Two-sided bounds on the π ionization energies of norharmane

Norharmane, C₁₁H₈N₂, has the SMILES c1ccc2c(c1)[nH]c1cnccc12, whose order numbers its heavy atoms. It is held planar, with these (y, z) in Å: C1 (0.30, −3.22), C2 (−1.06, −2.85), C3 (−1.44, −1.51), C4 (−0.44, −0.53), C5 (0.93, −0.92), C6 (1.31, −2.26), N7 (1.71, 0.22), C8 (0.90, 1.34), C9 (1.21, 2.71), N10 (0.25, 3.64), C11 (−1.03, 3.24), C12 (−1.45, 1.91), C13 (−0.46, 0.92). Hydrogens lie on the outer bisectors, with C–H = 1.09 Å and N–H = 1.01 Å. Ĥ is the Coulomb Hamiltonian of 8 of its 14 valence π electrons (80 electrons in all are frozen) in 8 orbitals: π₄² π₅² π₆² π₇² of Hartree–Fock (RHF) in 6-31G, and the lowest 4 of the 6 virtual π combinations closest to the STO-3G space. Its rounded integrals define a finite-basis problem, not the continuum one. Energies are in eV, with totals counted from E(RHF) = −529.913 Eh. The Fock levels are π₄ −11.10 (25% on C13), π₅ −9.62 (15% each on C12 and C3), π₆ −8.38 (20% on C1), π₇ −7.95 (21% on N7), π₈ 4.31 (16% on N10), π₉ 5.74 (17% each on C11 and C8), π₁₀ 6.90 and π₁₁ 7.27 (22% on C1). Percentages are uncertified weights of orbitals on atoms and, below, of vectors in excitations i → a of the RHF determinant (only the largest are listed).

ψ is the lowest of 1764 ¹A′ states (in Cs). Bound the vertical ionization energies I₁ ≤ I₂ ≤ …, counted within each symmetry, to ²A″ states of C₁₁H₈N₂⁺ in the same orbitals, with trial spaces of up to n + 1 holes and n particles (1h, 2h1p, …) and sharp floors under higher levels. Bounds are rounded outwards. Widths are taken from the printed bounds; other table entries, intermediate steps and diagnostics use unrounded values.

As exceptions, the intervals for I + ε and comparisons between bounds come from the printed numbers. In the tables, the Ritz value θ₁ is an upper bound, and so is rounded up.

A converged Temple bound fixes ψ's energy at −1.7756. Counted from there, Ritz values θ_j are upper bounds on I_j. Let W be the Gram matrix of their residuals, with W₁₁ = σ₁². Let β_m be level m + 1, rounded down after an untimed diagonalization and proved by a Cholesky factorization, so that I_(m+1) ≥ β_m. If θ_m < β_m, the eigenvalues of the m×m matrix θ_j δ_jk − W_jk/√((β_m − θ_j)(β_m − θ_k)) are lower bounds on I₁ to I_m (Lehmann; Temple for m = 1).

²A″ has 2352 states, beginning with 91% π₇ hole, 91% π₆ hole, 90% π₅ hole and 88% π₄ hole, and β₁ = 8.56, β₂ = 9.71 and β₃ = 11.07. The bare π₇ hole has θ = 7.952 + 1.776, and 13% of its variance is from 2h1p terms; its largest part is 9.2% π₄ π₆ π₇ → π₈ π₁₁. At 3h2p, θ₁ = 8.171, θ₂ = 8.650, W₁₁ = 3.165, W₂₂ = 2.997 and |W₁₂| = 0.009494. Temple gives I₁ ≥ 8.171 − 3.165/(8.56 − 8.171) > 0.02. For m = 2 the diagonal is 8.171 − 3.165/1.539 = 6.11 and 8.650 − 2.997/1.060 = 5.82, and the coupling 0.009494/√(1.539×1.060) = 0.00743, so I₁ ≥ 5.82 and I₂ ≥ 6.11.
space | size | ms | θ₁ | σ₁ | I₁ ≥ (m = 1) | I₁ ≥ (m = 2) | I₁ ≥ (m = 3) | I₂ without β₁ | I₃ without β₂
1h | 4 | 12 | 9.73 | 5.70 | – | – | – | ≤ 10.16 | ≤ 11.40
2h1p | 68 | 7 | 9.37 | 5.15 | – | – | −426 | [−9.92, 9.80] | [−6.18, 11.01]
3h2p | 412 | 15 | 8.18 | 1.78 | 0.02 | 5.82 | 7.07 | [7.36, 8.66] | [7.41, 9.82]
4h3p | 1176 | 190 | 8.13 | 1.35 | 3.88 | 6.97 | 7.50 | [7.92, 8.61] | [8.33, 9.77]
5h4p | 1940 | 670 | 8.085 | 0.270 | 7.931 | 8.039 | 8.060 | [8.538, 8.567] | [9.674, 9.722]
6h5p | 2284 | 1100 | 8.0836 | 0.162 | 8.0282 | 8.0673 | 8.0747 | [8.5565, 8.5656] | [9.698, 9.721]
At 3h2p, m = 3 is 7.4 times as tight as Temple.

The best bounds, including those from β, compare with Koopmans' theorem (ε is the Fock level, as rounded) as follows, for the distinct tabulated levels enclosed to within 2 eV:
state | largest part | I | width/I | Koopmans' −ε | I + ε
1 ²A″ | 91% π₇ hole | [8.0747, 8.0836] | 0.11% | 7.95 | [0.1247, 0.1336]
2 ²A″ | 91% π₆ hole | [8.56, 8.5656] | 0.065% | 8.38 | [0.1800, 0.1856]
3 ²A″ | 90% π₅ hole | [9.71, 9.721] | 0.11% | 9.62 | [0.090, 0.101]